Quantum Max Cut on a graph with 6 vertices and 8 edges, with weights

On 6 qubits, hᵢⱼ = (1 − SWAPᵢⱼ)/2 projects on a singlet. Bound the top eigenvalue λ of Σ w hᵢⱼ over the 8 edges:
w = 3 on 3–4, 3–6, 4–5, 5–6
w = 2 on 1–2, 1–5, 2–3
w = 1 on 3–5

Bounds are rounded outwards (lower ones down, upper ones up). Percentages come from the printed bounds, and the share of λ that the matching achieves is rounded down.

Any state's score bounds λ from below. A maximum cut, {1,2,4,6} | {3,5}, misses 1–2, 3–5, and scores 16/2 as a product state. Singlets on the matching 1–2, 3–6, 4–5 leave 1/4 on the other edges, and score 8 + 11/4 = 10.75.

From above, a star of d edges has Σh ≤ (d+1)/2, so the positive parts of 2⟨h⟩ − 1 form a fractional matching. Its dual, yᵢ + yⱼ ≥ w with y = 3 on {3,5} and 2 on {1} (0 elsewhere), gives λ ≤ (19 + 8)/2 = 13.5.

Squares of Hermitian operators are nonnegative, and expand by h² = h and {hᵢⱼ, hᵢₖ} = (hᵢⱼ + hᵢₖ − hⱼₖ)/2. Images are under the 4 symmetries generated by (4 6) and (1 2)(3 5).
  (5 − 4h₁₂ − 2h₁₅)² = 25 − 20h₁₂ − 12h₁₅ − 4h₂₅, weight 10, 2 images
  (5 − 2h₁₅ − 3(h₄₅ + h₅₆))² = 25 − 10h₁₅ − 13.5(h₄₅ + h₅₆) − 3(h₁₄ + h₁₆) − 4.5h₄₆, weight 28, 2 images
  (3 − 2(h₃₄ + h₃₅ + h₄₅))² = 9 − 6(h₃₄ + h₃₅ + h₄₅), weight 37, 2 images
The weighted sum is ≥ 0, with constant 2×10×25 + 2×28×25 + 2×37×9 = 2566. Dropping non-edges, each coefficient of −h should reach 200w:
  1–2: 2×10×20 = 400
  1–5, 2–3: 10×12 + 28×10 = 400
  3–4, 3–6, 4–5, 5–6: 28×13.5 + 37×6 = 600
  3–5: 2×37×6 = 444
So λ ≤ 2566/200 = 12.83.

Diagonalization certifies 12.14005 ≤ λ ≤ 12.14006. Measured from the lower end, the stars are 11% off and these squares 5.7%. At level k of a hierarchy, a semidefinite program finds the best sum of squares of degree-k polynomials in Paulis or swaps:
  Pauli level 1 (7 moments): λ ≤ 15.7211, 29% off
  swap level 1 (24 moments): λ ≤ 12.14006, <0.001% off
  Pauli level 2 (24 moments): λ ≤ 12.14006, <0.001% off
  swap level 2 (31 moments, 0.1 s): λ ≤ 12.14006, <0.001% off

Total spin 3 scores 0. For each lower total spin S, the top eigenvalue, and its bound from swap level 1 with ⟨hS²⟩ = S(S+1)⟨h⟩ imposed:
  S = 2, irrep [5,1], dimension 6 − 1 = 5: x/2 ≈ 6.646, where x² − 16x + 36 = 0; bound 6.646
  S = 1, irrep [4,2], dimension 15 − 6 = 9: x/2 ≈ 10.725, where x⁴ − 54x³ + 1016x² − 7656x + 18000 = 0; bound 10.766
  S = 0, irrep [3,3], dimension 20 − 15 = 5: x/2 ≈ 12.140, where x² − 34x + 236 = 0; bound 12.141
Only S = 0 has a bound reaching λ.

By the printed squares alone, the matching achieves 10.75/12.83 ≥ 83.7% of λ.